Concavity in a coupling for the spin-1/2 XXZ model on a graph of five sites and seven bonds

The bonds ⟨ij⟩ are 1–2, 1–3, 1–4, 2–5, 3–4, 3–5, 4–5. H = Σ J [Δ SᵢᶻSⱼᶻ − SᵢˣSⱼˣ − SᵢʸSⱼʸ], in the sector whose total Sᶻ is N below its maximum. Bound the lowest eigenvalue E(Δ) over the whole range given, and at its midpoint the ground-state mean O of dH/dΔ, which is Σ J SᵢᶻSⱼᶻ.
  (a) N = 2; J = 4; 0 ≤ Δ ≤ 2
  (b) N = 2; J = 4; −3/2 ≤ Δ ≤ 5/2
  (c) N = 2; J = 4 on 3–4 and 8 elsewhere; −3/2 ≤ Δ ≤ 1/2
  (d) N = 2; J = 4; 1 ≤ Δ ≤ 3

Bounds are rounded outwards (lower ones down, upper ones up). Percentages come from the rounded numbers as printed.

(a) No off-diagonal element is positive, so by Perron–Frobenius some ground state is nonnegative and has every symmetry. Up to the site permutations (1 5) and (3 4), the amplitudes (with their weights) are ψ₁ on ↓↓↑↑↑ (2), ψ₂ on ↓↑↓↑↑ (4), ψ₃ on ↓↑↑↑↓ (1), ψ₄ on ↑↓↓↑↑ (2), ψ₅ on ↑↑↓↓↑ (1). The weight w counts the configurations that share an amplitude. H is symmetric for the squared norm Σ wψ², and ⟨H⟩ = Σ wψ(Hψ)/Σ wψ². On the amplitudes, H acts as
  (Hψ)₁ = Δψ₁ − 2ψ₃ − 4ψ₄
  (Hψ)₂ = (−2 − Δ)ψ₂ − 2ψ₃ − 2ψ₄ − 2ψ₅
  (Hψ)₃ = −4ψ₁ − 8ψ₂ − 5Δψ₃
  (Hψ)₄ = −4ψ₁ − 4ψ₂ + (−2 − 3Δ)ψ₄
  (Hψ)₅ = −8ψ₂ − Δψ₅

For any positive ψ, the lowest level is a weighted average of the entry-by-entry ratios Hψ/ψ, as the overlap of ψ with that nonnegative ground state shows. So the least ratio is a lower bound (Barta). Barta's bound at the two ends:
  at Δ = 0, ψ = (35, 43, 56, 47, 40) gives Hψ = (−300, −372, −484, −406, −344) and E ≥ −372/43 ≥ −8.66
  at Δ = 2, ψ = (11, 16, 47, 19, 11) gives Hψ = (−148, −218, −642, −260, −150) and E ≥ −260/19 ≥ −13.69
A minimum of linear functions is concave, so in between E lies above the chord through these bounds: E ≥ −8.66 − 2.515Δ.

The trial state (5, 7, 13, 8, 6) gives
  E ≤ [−580 − 1904 − 988 − 1024 − 336 + (50 − 196 − 845 − 384 − 36)Δ]/(50 + 196 + 169 + 128 + 36) = (−4832 − 1411Δ)/579,
so −11.175 ≤ E(1) ≤ −10.78. The midpoint's ground state is a trial state at both ends, so E(midpoint ± s) ≤ E(midpoint) ± sO. Thus (−13.69 + 10.78) ≤ O ≤ (−10.78 + 8.66), or −2.910 ≤ O ≤ −2.120. Numerically (uncertified) E(1) ≈ −10.786 and O ≈ −2.468, so the range is 32% of |O|.

(b) Now
  (Hψ)₁ = Δψ₁ − 2ψ₃ − 4ψ₄
  (Hψ)₂ = (−2 − Δ)ψ₂ − 2ψ₃ − 2ψ₄ − 2ψ₅
  (Hψ)₃ = −4ψ₁ − 8ψ₂ − 5Δψ₃
  (Hψ)₄ = −4ψ₁ − 4ψ₂ + (−2 − 3Δ)ψ₄
  (Hψ)₅ = −8ψ₂ − Δψ₅

Barta's bound at the two ends:
  at Δ = −3/2, ψ = (47, 39, 36, 39, 40) gives Hψ = (−597/2, −499/2, −230, −493/2, −252) and E ≥ −499/78 ≥ −6.40
  at Δ = 5/2, ψ = (10, 15, 55, 17, 10) gives Hψ = (−153, −463/2, −1695/2, −523/2, −145) and E ≥ −463/30 ≥ −15.44
The chord gives E ≥ −9.79 − 2.26Δ.

The trial state (6, 8, 12, 9, 7) gives
  E ≤ [−720 − 2304 − 1056 − 1332 − 448 + (72 − 256 − 720 − 486 − 49)Δ]/(72 + 256 + 144 + 162 + 49) = (−5860 − 1439Δ)/683,
so −10.920 ≤ E(1/2) ≤ −9.63. The ends then give (−15.44 + 9.63)/2 ≤ O ≤ (−9.63 + 6.4)/2, or −2.905 ≤ O ≤ −1.615. Numerically E(1/2) ≈ −9.635 and O ≈ −2.145, so the range is 60% of |O|.

(c) Now
  (Hψ)₁ = Δψ₁ − 4ψ₃ − 8ψ₄
  (Hψ)₂ = (−2 − Δ)ψ₂ − 4ψ₃ − 4ψ₄ − 4ψ₅
  (Hψ)₃ = −8ψ₁ − 16ψ₂ − 11Δψ₃
  (Hψ)₄ = −8ψ₁ − 8ψ₂ + (−2 − 5Δ)ψ₄
  (Hψ)₅ = −16ψ₂ − 3Δψ₅

Barta's bound at the two ends:
  at Δ = −3/2, ψ = (54, 49, 43, 48, 48) gives Hψ = (−637, −1161/2, −1013/2, −560, −568) and E ≥ −1161/98 ≥ −11.85
  at Δ = 1/2, ψ = (26, 30, 55, 33, 29) gives Hψ = (−471, −543, −1981/2, −1193/2, −1047/2) and E ≥ −471/26 ≥ −18.12
The chord gives E ≥ −16.5525 − 3.135Δ.

The trial state (11, 12, 14, 12, 12) gives
  E ≤ [−3344 − 8448 − 3920 − 4992 − 2304 + (242 − 576 − 2156 − 1440 − 432)Δ]/(242 + 576 + 196 + 288 + 144) = (−23008 − 4362Δ)/1446,
so −14.985 ≤ E(−1/2) ≤ −14.4. The ends then give (−18.12 + 14.4) ≤ O ≤ (−14.4 + 11.85), or −3.720 ≤ O ≤ −2.550. Numerically E(−1/2) ≈ −14.406 and O ≈ −3.043, so the range is 38% of |O|.

(d) Now
  (Hψ)₁ = Δψ₁ − 2ψ₃ − 4ψ₄
  (Hψ)₂ = (−2 − Δ)ψ₂ − 2ψ₃ − 2ψ₄ − 2ψ₅
  (Hψ)₃ = −4ψ₁ − 8ψ₂ − 5Δψ₃
  (Hψ)₄ = −4ψ₁ − 4ψ₂ + (−2 − 3Δ)ψ₄
  (Hψ)₅ = −8ψ₂ − Δψ₅

Barta's bound at the two ends:
  at Δ = 1, ψ = (23, 32, 60, 38, 27) gives Hψ = (−249, −346, −648, −410, −283) and E ≥ −249/23 ≥ −10.83
  at Δ = 3, ψ = (8, 12, 54, 13, 7) gives Hψ = (−136, −208, −938, −223, −117) and E ≥ −469/27 ≥ −17.38
The chord gives E ≥ −7.555 − 3.275Δ.

The trial state (3, 4, 12, 5, 3) gives
  E ≤ [−264 − 768 − 528 − 380 − 96 + (18 − 64 − 720 − 150 − 9)Δ]/(18 + 64 + 144 + 50 + 9) = (−2036 − 925Δ)/285,
so −14.105 ≤ E(2) ≤ −13.63. The ends then give (−17.38 + 13.63) ≤ O ≤ (−13.63 + 10.83), or −3.750 ≤ O ≤ −2.800. Numerically E(2) ≈ −13.643 and O ≈ −3.276, so the range is 29% of |O|.